Slowest relaxation of a stirred mixture of 2 species

N particles react by
2A ⇌ A + B, k = 4 forward, 2 back
2A ⇌ 2B, k = 8 forward, 2 back
A + B ⇌ 2B, k = 2 forward, 1 back
at rates k·nn′/N, or k·n(n − 1)/N for like reactants. Bound the master equation's least nonzero decay rate Δ, over all compositions, as N → ∞.

All bounds are rounded outwards (lower ones down, upper ones up). The percentage width comes from the printed bounds.

Write dp/dt = −Hp/N. Detailed balance holds at A:B = 1:2, so H is similar to a sum of positive terms hᵢⱼ, one for each pair of particles. Two particles: H = [[24,−2,−4], [−8,4,−2], [−16,−2,6]] on AA,AB,BB. So a pair term has norm at most 27.441.

Upper bounds. The fractions obey a′ = −20a² + 5b², b′ = 20a² − 5b². Near an equilibrium, linear observables are eigenfunctions up to an error of order 1/√N, so each nonzero eigenvalue x of the linearized dynamics is at least Δ. Its matrix is minus the Jacobian. For example, by composition A:B,
1:2 has [[40,−20], [−40,20]]/3, x(x − 20) = 0, so Δ ≤ 20.

Lower bounds. H² sums products of pair terms that coincide (≥ 0), share one particle (T) or are disjoint (R ≥ 0). If T + tR ≥ κH for n particles and some fixed t, averaging over the n-subsets of N particles gives T + tR(n − 3)/(N − 3) ≥ κH(N − 2)/(n − 2). For large N the left side is at most H², so Δ ≥ κ/(n − 2). For n = 3, κ is the least generalized eigenvalue away from the zero mode. On the class of connected states on which H acts:
AAA,AAB,ABB,BBB: H = [[72,−4,−4,0], [−24,32,−6,−12], [−48,−12,14,−6], [0,−16,−4,18]], T = [[3504,−272,−204,72], [−1632,656,−48,−216], [−2448,−96,308,−84], [576,−288,−56,228]], 3κ³ − 234κ² + 4800κ − 28400 = 0, κ = 10.895
So Δ ≥ 10.8.
For n = 4, t = 1, κ is the least generalized eigenvalue away from the zero mode. On the class of connected states on which H acts:
AAAA,AAAB,AABB,ABBB,BBBB: H = [[144,−6,−4,0,0], [−48,84,−10,−12,0], [−96,−30,46,−12,−24], [0,−48,−16,30,−12], [0,0,−16,−6,36]], T + R = [[17472,−1104,−584,120,96], [−8832,6144,−736,−900,384], [−14016,−2208,2472,−300,−1128], [3840,−3600,−400,1320,−480], [1536,768,−752,−240,1128]], κ = 27.22
So Δ ≥ 13.6.

Lower bounds on Δ as n grows. Knabe's version uses only the n-particle gap ε and the pair term's norm, and the other columns are κ/(n − 2):
n | largest matrix | gap ε of H ≥ | Knabe (ε − 27.441)/(n − 2) | t = 0 | t = 1 | t = 100 | seconds
3 | 4 | 18.76 | none | 10.8 | 10.8 | 10.8 | 0.01
4 | 5 | 36.78 | 4.6695 | 11.1 | 13.6 | 19.87 | 0.01
5 | 6 | 60.46 | 11.0 | 11.4 | 15.7 | 19.945 | 0.01
7 | 8 | 111.9 | 16.8918 | 11.6 | 17.7 | 19.974 | 0.01
10 | 11 | 173.6 | 18.2 | 11.8 | 18.6 | 19.985 | 0.02
15 | 16 | 274.2 | 18.9 | 12.0 | 19.20 | 19.9915 | 0.02
25 | 26 | 474.5 | 19.4 | 12.2 | 19.55 | 19.9954 | 0.02

So 19.9954 ≤ Δ ≤ 20, a width of 0.023% of the upper bound. A worst state (uncertified) at n = 25, t = 100 has mean composition 35:65%, against 33:67% for the best equilibrium above.